Weighted clusters for the spin-1/2 ring-exchange model on a four-coordinated cubic net, J = (0.5, 1), K = 0.1

Spins 1/2 sit on an infinite four-coordinated cubic net. Its 3D cell has twelve sites (A1 to A12), and A11(1,0,0) is A11 shifted by (1,0,0) cells. Each cell's 24 bonds form two symmetry classes:
class 1, J₁ = 0.5: A1–A3, A1–A4, A2–A6, A2–A7, A3–A4, A5–A8, A5–A9, A6–A7, A8–A9, A10–A11(1,0,0), A10–A12(1,0,0), A11–A12 (making triangles)
class 2, J₂ = 1: A1–A2, A1–A5, A2–A11, A3–A7(1,0,1), A3–A10, A4–A9(0,−1,1), A4–A12(0,−1,0), A5–A11, A6–A9(0,−1,0), A6–A12(0,−1,−1), A7–A8(−1,0,0), A8–A10(0,0,−1) (making squares)
H = Σ J Sᵢ·Sⱼ + K Σ R counts each bond once, with K = 0.1 and ħ = 1. Each cell has a term R on the rings A1–A2–A11–A5, A3–A7(1,0,1)–A8(0,0,1)–A10 and A4–A9(0,−1,1)–A6(0,0,1)–A12(0,−1,0). It is the cyclic permutation of the four spins plus its inverse. Bound the ground-state energy per site, e.

Bounds are rounded outwards (lower ones down, upper ones up), and a tiny safety margin can shift even round values. Unless stated otherwise, gaps and percentages come from the printed numbers.

Let c₁, c₂ be the means of ⟨S·S⟩ over each class and r that of ⟨R⟩ over the rings. Then e = 0.5 c₁ + c₂ + 0.025 r. One bond has S·S = −3/4, 1/4 at total spin 0, 1, with levels −0.375, 0.125 in class 1; −0.75, 0.25 in class 2. R lies between −2 and 2. Term by term, e ≥ −0.375 − 0.75 − (1/4) × 0.2 = −1.1750.

Any state bounds e from above. These repeat a unit along the given cell vectors, perhaps with commuting or disjoint gates on top, so that interval arithmetic can evaluate them on the infinite lattice.
optimized unit | repeated by | e ≤
24 unentangled spins | (1,1,0) (1,0,1) (0,1,1) | −0.3125 + 10⁻⁶
one 12-site cluster | (1,0,0) (0,1,0) (0,0,1) | −0.4573
one 16-site and one 8-site cluster joined by three 4-site and four 3-site gates | (1,1,0) (1,0,1) (0,1,1) | −0.4630

For Anderson's cluster bound, spread one cell's total couplings, 6 for c₁, 12 for c₂ and 0.3 for r, over the matching terms in a cluster, to make an operator W. Averaged over its symmetry copies, ⟨W⟩ = 12e in the ground state, so e ≥ λ/12 for its lowest eigenvalue λ. The weights can be tuned, and other terms added with weights that cancel over equivalent places, since neither changes that average. These are six of 45 clusters tried with tuned weights, each the best trade-off of bound and simplicity in its size range, except V, picked as a weaker contrast:
I, A1 with its four neighbours and one further site: A1, A2, A5, A11, A3, A4
II, A1 with its four neighbours and three further sites: A1, A2, A5, A11, A3, A4, A12, A10(−1,0,0)
III, A1 with its four neighbours and six further sites: A1, A3, A4, A2, A5, A10, A12(0,−1,0), A7(1,0,1), A9(0,−1,1), A6(0,0,1), A8(0,0,1)
IV, a class-1 triangle with its six neighbours and three further sites: A1, A3, A4, A2, A5, A10, A12(0,−1,0), A7(1,0,1), A9(0,−1,1), A11, A6(0,0,1), A8(0,0,1)
V, a class-2 square with its eight neighbours: A1, A2, A11, A5, A3, A4, A6, A7, A8, A9, A12, A10(−1,0,0)
VI, A1 with its four neighbours and nine further sites: A1, A2, A5, A11, A3, A4, A10, A12(0,−1,0), A7, A9, A7(1,0,1), A9(0,−1,1), A6(0,0,1), A8(0,0,1)

The table has certified lower bounds on e, with the number of free weights in brackets. The gap is from a row's best bound to the best trial state's energy, relative to 0.4693, that state's depth below the infinite-temperature energy 0.00625.
cluster | sites | bonds by class | equal weights | tuned weights | added pair terms | added four-site terms | gap | seconds
I | 6 | 3+4 | −0.5751 | −0.5124 (2) | −0.5124 (3) | none free | 11% | <0.1
II | 8 | 6+4 | −0.5751 | −0.5054 (1) | −0.5029 (2) | none free | 8.5% | 0.2
III | 11 | 3+10 | −0.5129 | −0.5012 (5) | −0.4976 (18) | not run | 7.4% | 0.4
IV | 12 | 3+12 | −0.5202 | −0.5010 (1) | −0.4975 (2) | none free | 7.4% | 0.4
V | 12 | 12+4 | −0.5751 | −0.5029 (1) | none free | none free | 8.5% | 0.3
VI | 14 | 5+12 | −0.5525 | −0.4994 (8) | −0.4941 (30) | not run | 6.6% | 6
On VI, tuned weights close 59% of the gap from −0.5525 and added pair terms 5.9%. The 11 sites of III beat the 12 of V by 0.0053.

Number the sites of VI from 1 to 14. Each row's terms share its weight evenly.
for | terms | equal weight | mean in a ground state of that W | tuned weight
c₁ | 1–5, 1–6 | 2.4 | −0.230 | 4
c₁ | 2–9, 3–10 | 2.4 | −0.554 | 0.3
c₁ | 5–6 | 1.2 | −0.108 | 1.7
c₂ | 1–2, 1–3 | 2 | −0.269 | 3.9
c₂ | 2–4, 3–4 | 2 | −0.342 | 1.3
c₂ | 5–7, 6–8 | 2 | −0.432 | 2.8
c₂ | 5–11, 6–12 | 2 | −0.432 | 2.8
c₂ | 7–14, 8–13 | 2 | −0.494 | 0.6
c₂ | 11–14, 12–13 | 2 | −0.494 | 0.6
r | 1–2–4–3 | 0.1 | 0.026 | 0.1
r | 5–11–14–7, 6–12–13–8 | 0.2 | 1.521 | 0.2
Equal weights let c₂ be −0.494 on 7–14 but −0.269 on the equivalent 1–2. Tuning gives these two terms the weights 0.30 and 2.0, and both means become −0.452 in a mixture of the tuned W's lowest states. For total Sᶻ = 0, 1, 2, 3, 4, W's lowest levels are −5.9946, −5.9946, −5.9336, −5.8262, −5.2333, and no other sector goes below the least of them. With these rounded weights, interval Cholesky factorization proves W ≥ −5.9947, so e ≥ −0.4996. The table's −0.4994 comes from a separate certificate, with the weights tuned to seven decimals.

That optimum still tells apart operators that the lattice makes equivalent. Added terms equalize the sets (a), (b) and (c) in turn, each the best of up to four tried, using eight of the 22 further free weights.
set | added terms | mean just before its turn | weight
(a) | S·S on 4–13, 4–14 | −0.109 | 0.01
(a) | S·S on 9–10 | 0.249 | 0.07
(a) | S·S on 13–14 | −0.199 | −0.08
(b) | S·S on 1–4 | 0.236 | −1.25
(b) | S·S on 2–3 | 0.246 | 2.05
(b) | S·S on 5–14, 6–13 | 0.232 | −3.16
(b) | S·S on 7–11, 8–12 | 0.250 | 2.36
(c) | S·S on 1–13, 1–14 | −0.101 | −0.03
(c) | S·S on 2–10, 3–9 | −0.071 | 0.32
(c) | S·S on 4–5, 4–6 | −0.102 | −0.14
(c) | S·S on 5–13, 6–14 | −0.106 | −0.15
The eleven earlier weights are now 3.92, 0.35, 1.73, 4.21, 1.22, 2.94, 2.95, 0.34, 0.34, 0.08, 0.22. With this rounding, W ≥ −5.9359, so e ≥ −0.4947, a gain of 0.0049. With unrounded weights, the three steps bring 30%, 56% and 14% of the gain. The table's −0.4941 comes from a separate certificate, with all 30 free weights tuned to seven decimals.

The best lower bound is the table's entry for VI with added pair terms, whose certificate isn't printed. So −0.4941 ≤ e ≤ −0.4630, which is 0.1505 to 0.1816 below the unentangled state's −0.3125. Diagonalizing 12 sites with periods (1,0,0) (0,1,0) (0,0,1) gives an uncertified −0.4695.
uncertified mean | optimum of cluster VI | best trial state | difference × coefficient in e
c₁ | −0.1497 | −0.0850 | 0.0324
c₂ | −0.4533 | −0.4557 | −0.0024
r | 1.3669 | 1.4053 | 0.0010
The last column adds up to 0.0310, which differs from cluster VI's gap of 0.0311 owing to rounding.

Retuning cluster IV, without added terms, at other values of K gives these bounds, beside its uncertified means:
K | e ≥ | c₁ | c₂ | r
−0.5 | −0.7672 | −0.07 | −0.49 | 1.92
−0.3 | −0.6722 | −0.09 | −0.49 | 1.87
−0.1 | −0.5812 | −0.12 | −0.48 | 1.75
0.3 | −0.4766 | −0.20 | −0.27 | −1.41
0.5 | −0.5614 | −0.17 | −0.25 | −1.85
0.9 | −0.7514 | −0.14 | −0.25 | −1.93
Used as a trial state at another K, the original ground state has energy e + (0.25 r)(K − 0.1), which can't be below that row's bound. Since e ≤ −0.4630, K = 0.3 gives r ≥ (−0.4766 + 0.4630)/0.05 ≥ −0.272.